Sharing the kinetic energy among the terms of the potential 4 ln r + r⁴

In the continuum in three dimensions, H = −∇² + V(r) (ħ = 1, mass ½), with V(r) = 4 ln r + r⁴. Bound the lowest level E for ℓ = 1, ℓ = 3 and ℓ = 5 by splitting H into two one-term problems. Errors, in brackets, are relative to the kinetic energy.

Bounds are rounded outwards (lower ones down, upper ones up), and the scaled levels ε are rounded down. Errors come from the printed numbers.

Give each term a share x of T = −∇². The lowest level of a sum is at least the sum of the lowest levels, which by scaling are 4[ε − ½ ln(4/x)] for 4 ln r and x^(2/3) ε for r⁴. Each ε is the level for coefficients of unit size. It depends on λ, where the centrifugal term is (λ² − ¼)/r². Validated node counts bound ε from below. The best shares make ⟨T⟩ equal in the pieces' own ground states. Next, λ²/r² can have its own shares y, so that a piece's kinetic part is proportional to x(−d²/dr² − 1/(4r²)) + yλ²/r², and its own λ is λ√(y/x). The best y make the pieces agree on ⟨1/r²⟩ too. Moments are uncertified, as is a piece's slack, which is its energy in the true state minus its lowest level. Errors are measured from the middle of the true level's interval.

For ℓ = 1, λ = 1.5, and the true level has 7.12708 < E < 7.12709, ⟨T⟩ ≈ 5.53 and ⟨1/r²⟩ ≈ 1.47. With ε = 1.64114 and 7.10844, equal shares give 2.406 + 4.478, or E ≥ 6.88 (4.5%), and ⟨T⟩ ≈ 4.00 and 5.97. Shares 0.363 and 0.637 give 1.7653 + 5.2626, or E ≥ 7.027 (1.8%), with ⟨T⟩ ≈ 5.51 and 5.51, and ⟨1/r²⟩ ≈ 1.65 and 1.37. With both kinds of share:
term | x | y | own λ | ε | level | ⟨1/r²⟩ | share of slack
4 ln r | 0.23 | 0.448 | 2.0935 | 1.87819 | 1.8008 | 1.48 | 77%
r⁴ | 0.77 | 0.552 | 1.2700 | 6.30616 | 5.2978 | 1.48 | 23%
This sums to E ≥ 7.098 (0.53%), so y removes 71% of the error. The radial function r exp(−½(r/b)²) has ⟨H⟩ ≈ 2.5/b² + 1.40631 + 4 ln b + 8.75b⁴. At b = 0.671 that is 5.55258 − 0.18963 + 1.77377, so E ≤ 7.1368 (0.18%). The radial function r exp(−½(r/b)^2.1) has ⟨H⟩ ≈ 2.76237/b² + 1.22484 + 4 ln b + 7.08103b⁴. At b = 0.707 that is 5.52641 − 0.16206 + 1.76919, so E ≤ 7.1336 (0.12%).

For ℓ = 3, λ = 3.5, and the true level has 16.08338 < E < 16.08339, ⟨T⟩ ≈ 10.7 and ⟨1/r²⟩ ≈ 0.661. With ε = 2.28414 and 14.9234, equal shares give 4.98 + 9.40, or E ≥ 14.3 (17%), and ⟨T⟩ ≈ 4.00 and 12.5. Shares 0.188 and 0.812 give 3.0213 + 12.9889, or E ≥ 16.010 (0.69%), with ⟨T⟩ ≈ 10.6 and 10.7, and ⟨1/r²⟩ ≈ 0.721 and 0.649. With both kinds of share:
term | x | y | own λ | ε | level | ⟨1/r²⟩
4 ln r | 0.09 | 0.218 | 5.4472 | 2.66409 | 3.06788 | 0.662
r⁴ | 0.91 | 0.782 | 3.2445 | 13.8509 | 13.00685 | 0.661
This sums to E ≥ 16.0747 (0.081%), so y removes 88% of the error. The radial function r³ exp(−½(r/b)^2.3) has ⟨H⟩ ≈ 6.2943716/b² + 2.141095 + 4 ln b + 12.44914b⁴. At b = 0.768 that is 10.671610 + 1.085233 + 4.330961, so E ≤ 16.0879 (0.042%).

For ℓ = 5, λ = 5.5, and the true level has 25.71815 < E < 25.71816, ⟨T⟩ ≈ 16.7 and ⟨1/r²⟩ ≈ 0.455. With ε = 2.67263 and 23.9406, equal shares give 6.53 + 15.08, or E ≥ 21.6 (25%), and ⟨T⟩ ≈ 4.00 and 20.1. Shares 0.12 and 0.88 give 3.6774 + 21.9848, or E ≥ 25.662 (0.34%), with ⟨T⟩ ≈ 16.7 and 16.7, and ⟨1/r²⟩ ≈ 0.488 and 0.452. With both kinds of share:
term | x | y | own λ | ε | level | ⟨1/r²⟩
4 ln r | 0.051 | 0.134 | 8.9152 | 3.1108 | 3.71875 | 0.457
r⁴ | 0.949 | 0.866 | 5.2540 | 22.7765 | 21.99536 | 0.455
This sums to E ≥ 25.7141 (0.024%), so y removes 93% of the error. The radial function r⁵ exp(−½(r/b)^2.3) has ⟨H⟩ ≈ 9.488227/b² + 2.85388 + 4 ln b + 22.60885b⁴. At b = 0.755 that is 16.64528 + 1.72973 + 7.34626, so E ≤ 25.7213 (0.019%).